Two-sided bounds on the ionization energies of PbH₂

PbH₂ lies in the yz plane, with z pointing from Pb along the bisector of its two equal bonds. It has Pb–H = 1.87 Å and ∠HPbH = 90°. Ĥ is the Coulomb Hamiltonian of 6 electrons (18 more are frozen) in 9 orbitals: 5a₁² 3b₂² 6a₁² of Hartree–Fock (RHF) in def2-TZVP (whose core potential replaces a further 60 electrons, not counted in the labels), and the span of their 6 most occupied MP2 natural virtuals. Its rounded integrals define a finite-basis problem, not the continuum one. Energies are in eV, with totals counted from E(RHF) = −192.952 Eh. The Fock levels are 5a₁ −17.41, 3b₂ −10.44, 6a₁ −8.89, 3b₁ 3.35, 4b₂ 7.07, 7a₁ 9.20, 8a₁ 12.88, 9a₁ 14.94 and 5b₂ 15.71. Percentages are uncertified weights of vectors in excitations i → a of the RHF determinant (only the largest are listed).

ψ is the lowest of 782 ¹A₁ states (in C₂v). Bound the vertical ionization energies I₁ ≤ I₂ ≤ …, counted within each symmetry, to ²A₁ and ²B₂ states of PbH₂⁺ in the same orbitals, with trial spaces of up to n + 1 holes and n particles (1h, 2h1p, …) and sharp floors under higher levels. Bounds are rounded outwards. Widths are taken from the printed bounds; other table entries, intermediate steps and diagnostics use unrounded values.

As exceptions, the intervals for I + ε and comparisons between bounds come from the printed numbers. In the tables, the Ritz value θ₁ is an upper bound, and so is rounded up.

A converged Temple bound fixes ψ's energy at −1.6644. Counted from there, Ritz values θ_j are upper bounds on I_j. Let W be the Gram matrix of their residuals, with W₁₁ = σ₁². Let β_m be level m + 1, rounded down after an untimed diagonalization and proved by a Cholesky factorization, so that I_(m+1) ≥ β_m. If θ_m < β_m, the eigenvalues of the m×m matrix θ_j δ_jk − W_jk/√((β_m − θ_j)(β_m − θ_k)) are lower bounds on I₁ to I_m (Lehmann; Temple for m = 1).

²A₁ has 595 states, beginning with 92% 6a₁ hole, 61% 5a₁ hole, 30% 6a₁² → 7a₁ and 60% 3b₂ 6a₁ → 4b₂, and β₁ = 15.35, β₂ = 17.25 and β₃ = 20.66. The bare 6a₁ hole has θ = 8.885 + 1.664, and 34% of its variance is from 2h1p terms; its largest part is 6.5% 5a₁ 6a₁ → 7a₁. At 3h2p, θ₁ = 8.750, θ₂ = 15.627, W₁₁ = 3.424, W₂₂ = 8.842 and |W₁₂| = 1.651. Temple gives I₁ ≥ 8.750 − 3.424/(15.35 − 8.750) ≈ 8.23. For m = 2 the diagonal is 8.750 − 3.424/8.500 = 8.35 and 15.627 − 8.842/1.623 = 10.18, and the coupling 1.651/√(8.500×1.623) = 0.445, so I₁ ≥ 8.24 and I₂ ≥ 10.28.
space | size | ms | θ₁ | σ₁ | I₁ ≥ (m = 1) | I₁ ≥ (m = 2) | I₁ ≥ (m = 3) | I₂ without β₁
1h | 2 | 1 | 10.55 | 6.94 | 0.52 | – | – | ≤ 19.07
2h1p | 25 | 1 | 9.72 | 5.55 | 4.24 | −18.43 | −1.64 | [6.87, 16.44]
3h2p | 135 | 2 | 8.76 | 1.85 | 8.23 | 8.24 | 8.45 | [13.12, 15.63]
4h3p | 354 | 8 | 8.691 | 0.915 | 8.564 | 8.592 | 8.620 | [15.21, 15.38]
5h4p | 536 | 19 | 8.6761 | 0.193 | 8.6704 | 8.6716 | 8.6729 | [15.342, 15.358]
At 4h3p, m = 3 is 1.8 times as tight as Temple. At 2h1p, m = 2 is 5.1 times looser than Temple.

²B₂ has 581 states, beginning with 88% 3b₂ hole, 56% 6a₁² → 4b₂, 32% 3b₂² → 4b₂ and 38% 3b₂ 6a₁ → 7a₁, and β₁ = 16.43, β₂ = 20.25 and β₃ = 21.72. The bare 3b₂ hole has θ = 10.440 + 1.664, and 44% of its variance is from 2h1p terms; its largest part is 7.6% 3b₂ 6a₁ → 9a₁. At 2h1p, Temple gives I₁ ≥ 10.764 − 5.380²/(16.43 − 10.764) ≈ 5.65.
space | size | ms | θ₁ | σ₁ | I₁ ≥ (m = 1) | I₁ ≥ (m = 2) | I₁ ≥ (m = 3)
1h | 1 | 0.8 | 12.11 | 7.29 | −0.19 | – | –
2h1p | 23 | 1 | 10.77 | 5.38 | 5.65 | 1.50 | –
3h2p | 131 | 2 | 9.84 | 2.16 | 9.12 | 9.37 | 2.07
4h3p | 347 | 7 | 9.737 | 0.948 | 9.602 | 9.651 | 9.661
5h4p | 525 | 18 | 9.7207 | 0.240 | 9.7120 | 9.7151 | 9.7158
At 4h3p, m = 3 is 1.8 times as tight as Temple. At 3h2p, m = 3 is 11 times looser than Temple.

The best bounds, including those from β, compare with Koopmans' theorem (ε is the Fock level, as rounded) as follows, for the distinct tabulated levels enclosed to within 2 eV:
state | largest part | I | width/I | Koopmans' −ε | I + ε
1 ²A₁ | 92% 6a₁ hole | [8.6729, 8.6761] | 0.037% | 8.89 | [−0.2171, −0.2139]
1 ²B₂ | 88% 3b₂ hole | [9.7158, 9.7207] | 0.050% | 10.44 | [−0.7242, −0.7193]
2 ²A₁ | 61% 5a₁ hole | [15.35, 15.358] | 0.052% | 17.41 | [−2.060, −2.052]